Proving the ground-state spin of a dimer of σ-bonded four-orbital ions with five electrons as the hopping varies

The cluster has eight orbitals and five electrons, with model parameters in eV:
- ions A and B: orbitals σ, a, b and c at ε = 0; U = 1.5, J = 0.3
Each atom has Σ εᵢnᵢ + U Σ nᵢ↑nᵢ↓, plus Kanamori's (U − 5J/2)nᵢnⱼ − 2J Sᵢ·Sⱼ + J(c†ᵢ↑c†ᵢ↓cⱼ↓cⱼ↑ + h.c.) for each pair of its orbitals. The hopping −t Σσ (c†ᵢσ cⱼσ + h.c.) has t = 0.6 for A(σ)–B(σ).

Let H(λ) be this Hamiltonian with every hopping multiplied by λ. E(S) is the finite model's lowest energy with five electrons and total spin S. Which spin is lowest at each point of 1 ≤ λ ≤ 2?

Lower bounds are rounded down (after a tiny safety margin that can shift even round values), intervals where the spin is proved are rounded inwards, and those that contain a crossing outwards. Percentages come from the printed intervals.

Values on a grid prove nothing in between, but each E is a minimum of functions linear in λ, and so is concave. It therefore lies above the chord through any two lower bounds, between their points, and below the straight line ⟨H(λ)⟩ of any one trial state, whose slope is that state's hopping energy per unit λ. The lower bounds below come from verified Cholesky factorizations (the numbers of multiplets are 1008 for S = 1/2 and 56 for S = 5/2; 1.7 s in all), and the lines from the lowest state at each point, rounded upwards.

λ | E(1/2) ≥ | line above E(1/2) | E(5/2) ≥ | line above E(5/2) | other spins ≥
1 | 1.8901 | 2.7509 − 0.8606λ | 1.7999 | 2.4001 − 0.5999λ | 1.8895
1.28 | 1.6352 | 2.8555 − 0.9532λ | 1.6319 | 2.4001 − 0.5999λ | 1.7035
1.5 | 1.4197 | 2.9247 − 1.0032λ | 1.4999 | 2.4001 − 0.5999λ | 1.4840
2 | 0.8985 | 3.0468 − 1.074λ | 1.1999 | 2.4001 − 0.5999λ | 0.9526

The lines above E(1/2) from λ = 1.5 and 2 meet at λ ≈ 1.7246, at a height of 1.1946. The nearest rival chord, under the other spins, is at 1.2453 there and clears both ends too, so S = 1/2 on that whole interval. Between λ = 1.28 and 1.5, the chord under E(1/2) minus the line 2.4001 − 0.5999λ above E(5/2) goes from 0.002972 to −0.08055, which gives S = 5/2 from 1.28 up to 1.2878. Between λ = 1.5 and 1.28, the chord under E(5/2) minus the line 2.9247 − 1.0032λ above E(1/2) goes from 0.0800 to −0.008704, which gives S = 1/2 from 1.5 down to 1.302. The points were chosen one at a time, each near the middle of a long stretch that was still open. Using every interval's chords and the lines from its two ends, they decide this much:

point added | proved | share of the range left open
1 and 2 | S = 5/2 on (1, 1.22); S = 1/2 on (1.61, 2) | 39%
1.5 | S = 5/2 on (1, 1.263); S = 1/2 on (1.302, 2) | 3.9%
1.28 | S = 5/2 on (1, 1.2878); S = 1/2 on (1.29, 2) | 0.22%

The sextet and the doublet cross somewhere in 1.2878 ≤ λ ≤ 1.2900. At λ = 1.28 their lines' slopes are −0.5999 and −0.9532, so raising λ favours the doublet.